Sharing the kinetic energy among the terms of the potential 0.25√r + r^(3/2) + r⁴ in two dimensions

In the continuum in two dimensions, H = −∇² + V(r) (ħ = 1, mass ½), with V(r) = 0.25√r + r^(3/2) + r⁴. Bound the lowest level E for |m| = 1, |m| = 2 and |m| = 4 by splitting H into three one-term problems. Errors, in brackets, are relative to the kinetic energy.

Bounds are rounded outwards (lower ones down, upper ones up), and the scaled levels ε are rounded down. Errors come from the printed numbers.

Give each term a share x of T = −∇². The lowest level of a sum is at least the sum of the lowest levels, which by scaling are 0.25^(4/5) x^(1/5) ε for 0.25√r, x^(3/7) ε for r^(3/2) and x^(2/3) ε for r⁴. Each ε is the level for coefficients of unit size. It depends on λ, where the centrifugal term is (λ² − ¼)/r². Validated node counts bound ε from below. The best shares make ⟨T⟩ equal in the pieces' own ground states. Next, λ²/r² can have its own shares y, so that a piece's kinetic part is proportional to x(−d²/dr² − 1/(4r²)) + yλ²/r², and its own λ is λ√(y/x). The best y make the pieces agree on ⟨1/r²⟩ too. Moments are uncertified, as is a piece's slack, which is its energy in the true state minus its lowest level. Errors are measured from the middle of the true level's interval.

For |m| = 1, λ = 1, and the true level has 6.65701 < E < 6.65702, ⟨T⟩ ≈ 3.89 and ⟨1/r²⟩ ≈ 1.83. With ε = 2.08626, 3.49335 and 5.39422, equal shares give 0.552 + 2.182 + 2.593, or E ≥ 5.32 (34%), and ⟨T⟩ ≈ 0.331, 2.80 and 5.19. Shares 0.0154, 0.189 and 0.7956 give 0.2987 + 1.7106 + 4.6315, or E ≥ 6.640 (0.44%), with ⟨T⟩ ≈ 3.88, 3.88 and 3.88, and ⟨1/r²⟩ ≈ 2.15, 2.00 and 1.79. With both kinds of share:
term | x | y | own λ | ε | level | ⟨1/r²⟩ | share of slack
0.25√r | 0.011 | 0.0207 | 1.3718 | 2.24842 | 0.30096 | 1.83 | 13%
r^(3/2) | 0.16 | 0.223 | 1.1806 | 3.76972 | 1.71877 | 1.84 | 72%
r⁴ | 0.829 | 0.7563 | 0.95515 | 5.24605 | 4.62951 | 1.83 | 15%
This sums to E ≥ 6.6492 (0.20%), so y removes 54% of the error. The radial function r exp(−½(r/b)²) has ⟨H⟩ ≈ 2/b² + 0.283251√b + 1.60836b^(3/2) + 6b⁴. At b = 0.715 that is 3.9122 + 0.2395 + 0.9724 + 1.5681, so E ≤ 6.693 (0.93%). The radial function r exp(−½(r/b)^2.3) has ⟨H⟩ ≈ 2.567087/b² + 0.267934√b + 1.347495b^(3/2) + 3.53996b⁴. At b = 0.813 that is 3.88382 + 0.24159 + 0.98779 + 1.54654, so E ≤ 6.6598 (0.072%).

For |m| = 2, λ = 2, and the true level has 10.50292 < E < 10.50293, ⟨T⟩ ≈ 6.32 and ⟨1/r²⟩ ≈ 1.00. With ε = 2.48857, 4.98674 and 8.92808, equal shares give 0.659 + 3.114 + 4.292, or E ≥ 8.06 (39%), and ⟨T⟩ ≈ 0.395, 4.00 and 8.58. Shares 0.0104, 0.15 and 0.8396 give 0.3294 + 2.2116 + 7.9458, or E ≥ 10.486 (0.27%), with ⟨T⟩ ≈ 6.33, 6.32 and 6.31, and ⟨1/r²⟩ ≈ 1.13, 1.07 and 0.990. With both kinds of share:
term | x | y | own λ | ε | level | ⟨1/r²⟩
0.25√r | 0.0063 | 0.0129 | 2.8619 | 2.77052 | 0.33173 | 1.01
r^(3/2) | 0.12 | 0.171 | 2.3875 | 5.54483 | 2.23487 | 1.00
r⁴ | 0.8737 | 0.8161 | 1.9329 | 8.67836 | 7.93133 | 1.00
This sums to E ≥ 10.4979 (0.080%), so y removes 70% of the error. The radial function r² exp(−½(r/b)^2.3) has ⟨H⟩ ≈ 4.0130176/b² + 0.2977564√b + 1.791256b^(3/2) + 6.56231b⁴. At b = 0.797 that is 6.317633 + 0.265822 + 1.274516 + 2.647830, so E ≤ 10.5059 (0.047%).

For |m| = 4, λ = 4, and the true level has 19.13219 < E < 19.13220, ⟨T⟩ ≈ 11.9 and ⟨1/r²⟩ ≈ 0.574. With ε = 3.08742, 7.78024 and 17.0776, equal shares give 0.82 + 4.86 + 8.21, or E ≥ 13.8 (45%), and ⟨T⟩ ≈ 0.491, 6.25 and 16.4. Shares 0.00622, 0.109 and 0.88478 give 0.3687 + 3.0093 + 15.7392, or E ≥ 19.117 (0.13%), with ⟨T⟩ ≈ 11.9, 11.8 and 11.9, and ⟨1/r²⟩ ≈ 0.618, 0.599 and 0.570. With both kinds of share:
term | x | y | own λ | ε | level | ⟨1/r²⟩
0.25√r | 0.0033 | 0.00711 | 5.8713 | 3.52227 | 0.37058 | 0.574
r^(3/2) | 0.077 | 0.119 | 4.9727 | 9.07642 | 3.02480 | 0.573
r⁴ | 0.9197 | 0.87389 | 3.8991 | 16.6372 | 15.73419 | 0.574
This sums to E ≥ 19.1295 (0.023%), so y removes 82% of the error. The radial function r⁴ exp(−½(r/b)^2.4) has ⟨H⟩ ≈ 7.781485/b² + 0.329824√b + 2.37302b^(3/2) + 12.1909b⁴. At b = 0.81 that is 11.86021 + 0.29684 + 1.72993 + 5.24778, so E ≤ 19.1348 (0.022%).